Effective mass along ∇z from the ground state's density, in a triclinic lattice with space group P1

In the infinite continuum, H = −∇² + (∇²√ρ)/√ρ has ground state √ρ, where

ρ = 1 − 0.15 C₁ + 0.35 C₂ − 0.15 C₃ + 0.15 C₄
C₁ = cos x
C₂ = cos y
C₃ = cos z
C₄ = sin(x − y)

The coordinates are the phases of the reciprocal basis vectors, in which ∇² = ∂x² + 0.5∂x∂y + 0.25∂x∂z + 1.25∂y² + 0.75∂y∂z + 1.5∂z². For small k along ∇z the lowest band is φ|k|². Bound φ = m/m*, which is also a mean-field condensate's superfluid fraction at this density.

Bounds are rounded outwards (lower ones down, upper ones up). Percentages come from the printed numbers.

For periodic u, the state √ρ exp(iκ(z + u)) has energy κ²J, where J = ⟨ρ|∇(z + u)|²⟩ is a mean over the cell. The best u is exact to order κ², so φ = min J/1.5. Subdividing the cell proves 0.27 ≤ ρ ≤ 1.73, so φ ≥ 0.27. By Cauchy–Schwarz, any conserved current also gives a lower bound. A uniform one gives φ ≥ 1/⟨1/ρ⟩ ≥ 0.88. At fixed z, ρ averages to 1 − 0.15 cos z, so the best u(z) gives the harmonic mean of that, φ ≤ 0.989.

Any u has a residual r = ∇·ρ∇(z + u), and correcting it would lower J by exactly ⟨r (−∇·ρ∇)⁻¹ r⟩. Replacing ρ there by its extremes puts the minimum between J − R/0.27 and J − R/1.73, where R = ⟨r (−∇²)⁻¹ r⟩. These 20 waves are needed, with −∇²f = tf:

wave | t | mean square
f₁ = sin x | 1 | 1/2
f₂ = sin y | 1.25 | 1/2
f₃ = sin z | 1.5 | 1/2
f₄ = cos(x − y) | 1.75 | 1/2
f₅ = cos x | 1 | 1/2
f₆ = cos y | 1.25 | 1/2
f₇ = sin(x − y) | 1.75 | 1/2
f₈ = sin(y − z) | 2 | 1/2
f₉ = sin(x − z) | 2.25 | 1/2
f₁₀ = sin(x + y) | 2.75 | 1/2
f₁₁ = sin(x + z) | 2.75 | 1/2
f₁₂ = cos(x − y + z) | 2.75 | 1/2
f₁₃ = sin(y + z) | 3.5 | 1/2
f₁₄ = cos(x − y − z) | 3.75 | 1/2
f₁₅ = sin 2x | 4 | 1/2
f₁₆ = cos(2x − y) | 4.25 | 1/2
f₁₇ = cos(x − 2y) | 5 | 1/2
f₁₈ = sin 2y | 5 | 1/2
f₁₉ = sin 2z | 6 | 1/2
f₂₀ = sin(2x − 2y) | 7 | 1/2

∇z·∇C₁ = −0.125 f₁, ∇z·∇C₂ = −0.375 f₂, ∇z·∇C₃ = −1.5 f₃ and ∇z·∇C₄ = −0.25 f₄. So u = 0 has r = 0.01875 f₁ − 0.13125 f₂ + 0.225 f₃ − 0.0375 f₄ and R = 0.01875²×(1/2)/1 + 0.13125²×(1/2)/1.25 + 0.225²×(1/2)/1.5 + 0.0375²×(1/2)/1.75 ≈ 0.02434, giving 0.939 ≤ φ ≤ 0.991. Next vary u in f₁, f₂, f₃ and f₄.

−∇·(C₁∇f₁) = f₁₅
−∇·(C₂∇f₁) = (3/8) f₇ + (5/8) f₁₀
−∇·(C₃∇f₁) = (7/16) f₉ + (9/16) f₁₁
−∇·(C₄∇f₁) = (1/8) f₆ − (7/8) f₁₆
−∇·(C₁∇f₂) = −(1/2) f₇ + (3/4) f₁₀
−∇·(C₂∇f₂) = (5/4) f₁₈
−∇·(C₃∇f₂) = (7/16) f₈ + (13/16) f₁₃
−∇·(C₄∇f₂) = −(1/8) f₅ + (9/8) f₁₇
−∇·(C₁∇f₃) = −(11/16) f₉ + (13/16) f₁₁
−∇·(C₂∇f₃) = −(9/16) f₈ + (15/16) f₁₃
−∇·(C₃∇f₃) = (3/2) f₁₉
−∇·(C₄∇f₃) = −(5/8) f₁₂ + (7/8) f₁₄
−∇·(C₁∇f₄) = (1/2) f₆ + (5/4) f₁₆
−∇·(C₂∇f₄) = (3/8) f₅ + (11/8) f₁₇
−∇·(C₃∇f₄) = (3/4) f₁₂ + f₁₄
−∇·(C₄∇f₄) = (7/4) f₂₀

With coefficients c₁, c₂, c₃ and c₄, J = 1.5 − 0.01875 c₁ + 0.13125 c₂ − 0.225 c₃ + 0.0375 c₄ + 0.5 c₁² + 0.625 c₂² + 0.75 c₃² + 0.875 c₄². Near its minimum, u = 0.02 f₁ − 0.11 f₂ + 0.15 f₃ − 0.02 f₄ has J ≈ 1.47568 and
r = −0.00125 f₁ + 0.00625 f₂ − 0.0025 f₄ + 0.0005625 f₅ − 0.001875 f₆ + 0.005625 f₇ + 0.0223125 f₈ − 0.01415625 f₉ − 0.01675 f₁₀ + 0.01996875 f₁₁ + 0.0118125 f₁₂ − 0.062625 f₁₃ − 0.0226875 f₁₄ + 0.003 f₁₅ − 0.001125 f₁₆ + 0.0281875 f₁₇ + 0.048125 f₁₈ + 0.03375 f₁₉ + 0.00525 f₂₀.
Then R ≈ 0.001385 (its largest parts being 40% from f₁₃, 17% from f₁₈ and 9.0% from f₈), so 0.9803 ≤ φ ≤ 0.9833. The best u has the symmetry of ∇z·∇ρ, and all such waves up to a cutoff give:

symmetrized waves in u | J/1.5 ≤ | φ ≥ | φ ≤ | width/(1 − φ) | time
8 with t ≤ 1.75 | 0.9838 | 0.9804 | 0.9833 | 17% | 1 ms
20 with t ≤ 3.25 | 0.9836 | 0.9809 | 0.9832 | 13% | 1 ms
50 with t ≤ 6 | 0.98280 | 0.98256 | 0.98277 | 1.2% | 3 ms
112 with t ≤ 10.5 | 0.982739 | 0.982676 | 0.982729 | 0.31% | 3 ms
248 with t ≤ 18 | 0.9827184 | 0.9827133 | 0.9827177 | 0.025% | 11 ms
464 with t ≤ 27.25 | 0.98271672 | 0.98271618 | 0.98271664 | 0.0027% | 22 ms

So 1.01758732 ≤ m*/m ≤ 1.01758781. Second order in ρ − 1 gives 1 − 0.02434/1.5, which is provably too high, by about 6.1% of 1 − φ. Along ∇x, φ lies in [0.9809, 0.9810], so that direction is heavier. Along ∇y, φ lies in [0.9279, 0.9280], so that direction is heavier.

Changing the modulation gives:

ρ | second order | certified φ
1 − 0.075 C₁ + 0.175 C₂ − 0.075 C₃ + 0.075 C₄ | 0.9959 | [0.9958, 0.9959]
1 + 0.35 C₂ − 0.15 C₃ + 0.15 C₄ | 0.9839 | [0.9830, 0.9831]
1 − 0.15 C₁ − 0.15 C₃ + 0.15 C₄ | 0.9884 | [0.9881, 0.9882]
1 − 0.15 C₁ + 0.35 C₂ + 0.15 C₄ | 0.9950 | [0.9947, 0.9948]
1 − 0.15 C₁ + 0.35 C₂ − 0.15 C₃ | 0.9840 | [0.9831, 0.9832]